The mixture A₄B₄ in a two-dimensional trap, with Coulomb forces

Four bosons A of mass 6 and four bosons B of mass 1 move in ℝ², each with p²/2m + ½mx² (ħ = ω = 1). A pair at distance r has V = 0.1/r for AA, V = 0.3/r for AB and V = 0.9/r for BB. E is the ground-state energy.

Bounds, including those on the pairs' levels, are rounded outwards (lower ones down, upper ones up). The gap and its percentage come from the printed numbers.

The total mass is 24 + 4 = 28. Post's identity makes H − 1 a sum of pair terms ½wp² + ½kr² + V, with k = mm′/28 and w = (m + m′)²/(28mm′). Bazley's projection certifies their levels.
pair | number | k | w | √(wk) | first order | level ≥
AA | 6 | 9/7 | 1/7 | 0.4286 | 0.4286 + 0.3070 | 0.6947
AB | 16 | 3/14 | 7/24 | 0.2500 | 0.2500 + 0.4923 | 0.6077
BB | 6 | 1/28 | 1/7 | 0.07143 | 0.0714 + 1.1280 | 0.5218
So E ≥ 1 + 6 × 0.6947 + 16 × 0.6077 + 6 × 0.5218 = 18.0222.

The internal kinetic energy of A₄ and B₄ can be reshared, since any normalized mix of pᵢ − P/N, pⱼ − P′/N′ and two species' relative momentum is conjugate to r, with P and P′ their total momenta. A share s from N bosons of total mass M gives like pairs w = 4s/M, and n unlike pairs √w = Σ√(s(N − 1)²/Mn) + √((M + M′)²/28MM′n). A gives 0.87 (was 6/7) to AA and 0.13 (was 1/7) to AB; B gives 0.83 (was 6/7) to AB and 0.17 (was 1/7) to BB (0.53 s to optimize).
pair | w, rounded down | √(wk) | first order | level ≥
AA | 0.87 × 1/6 ≥ 0.14500 | 0.4318 | 0.4318 + 0.3059 | 0.6973
AB | [√(0.13 × 3/128) + √(0.83 × 9/64) + √(7/384)]² ≥ 0.28286 | 0.2462 | 0.2462 + 0.4961 | 0.6047
BB | 0.17 × 1 ≥ 0.17000 | 0.07792 | 0.0779 + 1.0800 | 0.5273
Now E ≥ 1 + 6 × 0.6973 + 16 × 0.6047 + 6 × 0.5273 = 18.0228.

From above take exp(−½Σar²), with a = 0.95 for AA, 0.15 for AB and −0.064 for BB. A pair has ⟨r²⟩ = R and ⟨1/r⟩ = √(π/R), where R is its resistance in a network of conductances a. Modes within A have stiffness 4 × 0.95 + 4 × 0.15 = 4.4 and within B have stiffness 4 × 0.15 − 4 × 0.064 = 0.344. Energies are rounded up.
pair | R | (1/2)a(1/m + 1/m′) | (1/2)kR | ⟨V⟩ | all such pairs
AA | 2/4.4 ≈ 0.45455 | 0.1584 | 0.2923 | 0.2629 | 4.2816
AB | (3/4)/4.4 + (3/4)/0.344 + 1/2.400 ≈ 2.7674 | 0.0875 | 0.2966 | 0.3197 | 11.2608
BB | 2/0.344 ≈ 5.814 | −0.0640 | 0.1039 | 0.6616 | 4.2090
With the centre of mass, E ≤ 20.7514.

So 18.0228 ≤ E ≤ 20.7514. The gap 2.7286 is 26% of the trial state's Σ|⟨V⟩| = 10.7, and resharing gained little. Gaussians of the unrounded widths overshoot the reshared levels by totals of 0.1044 for AA, 1.0033 for AB and 1.5169 for BB, leaving 0.1040 for the trial state's extra kinetic energy and rounding.

Scaling every V gives:
V for AB | A's share to AB | Post | reshared | upper
0.06/r | 0.12 | 10.679 | 10.681 | 11.070
1.2/r | 0.16 | 35.420 | 35.420 | 45.882